Two qubits with XY exchange, and two modes with transverse and bond coupling

With Pauli matrices X, Y, Z and untruncated oscillators a and b, in units of a's quantum,
H = −0.25(X₁X₂ + Y₁Y₂) + a†a + b†b + 0.3(X₁ + X₂)(a + a†) + 0.25(X₁X₂ + Y₁Y₂)(b + b†).
Bound the ground energy E from below, by sums of squares and by constraints on the ground state's moments.

Bounds are rounded outwards (lower ones down, upper ones up). Gaps and percentages come from the printed numbers, unless stated otherwise.

H is real and commutes with X₁X₂, Y₁Y₂(−1)^(a†a) and the relabelling (2 → 1, 1 → 2). A Ritz state with up to 8 quanta gives E ≤ −0.9577383, which is S ≈ 0.458 below the uncoupled level at −0.500. Dropping the squares A†A with A = 0.3(X₁ + X₂) + a and A†A with A = 0.25(X₁X₂ + Y₁Y₂) + b leaves −0.305 − 0.43X₁X₂ − 0.25Y₁Y₂ + 0.125Z₁Z₂, so E ≥ −1.1100, a gap of 0.33 S.

Any other squares A†A may be dropped too, if what remains acts on the qubits alone. Letting A combine a, a†, b, b† and qubit operators of the same symmetry gives −0.9953, closing 75% of that gap. Further terms in A, the best pair first, with the runners-up in brackets:
Y₁Y₂a and Y₁Y₂a†: −0.9771, 87% closed (in their place, the pair with Z₁Z₂a would reach about −0.9771 and that with (i(Y₁Z₂b + Z₁Y₂b)) −0.9953).

Pruned and rounded, such a certificate is H = R + Σ Qᵢⱼvᵢ†vⱼ, with Q positive semidefinite and given by its lower triangle:
v = (X₁ + X₂, i(Y₁Z₂ + Z₁Y₂), a, a†, Y₁Y₂a, Y₁Y₂a†),
Q = [0.071; −0.052, 0.071; 0.123, −0.027, 0.48; 0.027, −0.027, 0, 0.02; 0.027, −0.123, −0.02, 0, 0.48; 0.027, −0.027, 0, 0.02, 0, 0.02].
v = (X₁X₂, Y₁Y₂, b),
Q = [0.063; 0.063, 0.063; 0.25, 0.25, 1].
Expanding reproduces H's terms with oscillators, here up to adjoints and relabelling:
X₁a: 0.123 + 0.027 + 0.123 + 0.027 = 0.3
X₁X₂b: 0.25
Y₁Y₂b: 0.25
a†a: 0.48 + 0.02 + 0.48 + 0.02 = 1
b†b: 1
iY₁Z₂a: 0.027 − 0.027 + 0.027 − 0.027 = 0
Y₁Y₂a†a: −2·0.02 + 2·0.02 = 0
What remains is R = −0.45 − 0.534X₁X₂ − 0.082(Y₁Y₂ + Z₁Z₂), whose lowest eigenvalue gives E ≥ −0.984. This short version closes 83% of the first gap.

Allowing every A that is linear in the oscillators is the same as minimizing ⟨H⟩ over moments of degree 2 with all ⟨A†A⟩ ≥ 0, and gives −0.9599. An eigenstate also has ⟨[H, O]⟩ = 0, which that optimum violates. Of the most violated cases, these four gain most, with shares from unrounded bounds:
[H, X₁a] = −0.3 − 0.3X₁X₂ − X₁a + 0.5iZ₁Y₂a − 0.5i(Z₁Y₂ab + Z₁Y₂b†a) has the mean 0.012. Imposed alone, it closes 4.8% of what is left.
[H, iY₁Z₂a] = 0.3(Y₁Y₂ − Z₁Z₂) + 0.5X₂a − iY₁Z₂a − 0.5(X₂ab + X₂b†a) + 0.6(Y₁Y₂a² + Y₁Y₂a†a − Z₁Z₂a² − Z₁Z₂a†a) has the mean 0.011. Imposed alone, it closes 1.0% of what is left.
[H, Y₁Y₂b] = −0.25 + 0.25Z₁Z₂ − Y₁Y₂b + 0.6i(Y₁Z₂ab + Y₁Z₂a†b + Z₁Y₂ab + Z₁Y₂a†b) has the mean 0.0020. Imposed alone, it closes under 1% of what is left.
[H, Z₁Z₂b] = 0.25(X₁X₂ + Y₁Y₂) − Z₁Z₂b − 0.6i(Y₁Z₂ab + Y₁Z₂a†b + Z₁Y₂ab + Z₁Y₂a†b) has the mean −0.0020. Imposed alone, it closes under 1% of what is left.
A ground state has ⟨O†[H, O]⟩ ≥ 0 as well, since O cannot lower its energy. The cases that limit the fourth moments are
O = a²: ⟨0.6(X₁a†²a + X₂a†²a) + 2a†²a²⟩ ≤ 0.
O = ab: ⟨0.3(X₁a†b†b + X₂a†b†b) + 0.25(X₁X₂a†b†a + Y₁Y₂a†b†a) + 2a†b†ab⟩ ≤ 0.
O = b²: ⟨0.5(X₁X₂b†²b + Y₁Y₂b†²b) + 2b†²b²⟩ ≤ 0.

In the table O runs over the products whose commutator fits the degree, and ⟨Oᵢ†[H, Oⱼ]⟩ is a positive matrix.
constraints | moments | lower bound | gap/S | time
degree 2: squares | 29 | −0.9599 | 0.0047 | 20 ms
and [H, O] | 29 | −0.9593 | 0.0034 | 20 ms
and O†[H, O] | 29 | −0.9593 | 0.0034 | 40 ms
degree 4: squares alone | 119 | −0.9599 | 0.0047 | 90 ms
and O†[H, O] for O = a², ab, b² | 119 | −0.957756 | 3.9e-5 | 50 ms
and [H, O] | 119 | −0.957751 | 2.8e-5 | 80 ms
and O†[H, O] | 119 | −0.9577399* | 3.5e-6 | 0.2 s
*Proved, but the solver was too inaccurate to tell whether these constraints give more.
Squares of degree 4 alone gain nothing, as their quartic terms cannot cancel. The solver's residuals are bounded with the ground state's ‖aᵏψ‖ ≤ 0.6ᵏ and ‖bᵏψ‖ ≤ 0.5ᵏ, which follow from taking those powers for O. Maximizing ⟨H⟩ under the last row's constraints gives E ≤ −0.9577373 with no trial state.

With ⟨H⟩ held below the Ritz bound, the sixth row encloses these moments of the equal mixture of ground states:
moment | first row's optimum (uncertified) | proved
⟨X₁X₂⟩ | 1.000 | [0.9999, 1.0000]
⟨Y₁Y₂⟩ | 0.776 | [0.7799, 0.7801]
⟨X₁a⟩ | −0.391 | [−0.3808, −0.3807]
⟨X₁X₂b⟩ | −0.444 | [−0.4451, −0.4449]
⟨Y₁Y₂b⟩ | −0.378 | [−0.3795, −0.3794]
⟨a²⟩ | 0.235 | [0.2284, 0.2285]
⟨a†a⟩ | 0.164 | [0.1554, 0.1555]
⟨b†b⟩ | 0.200 | [0.2009, 0.2010]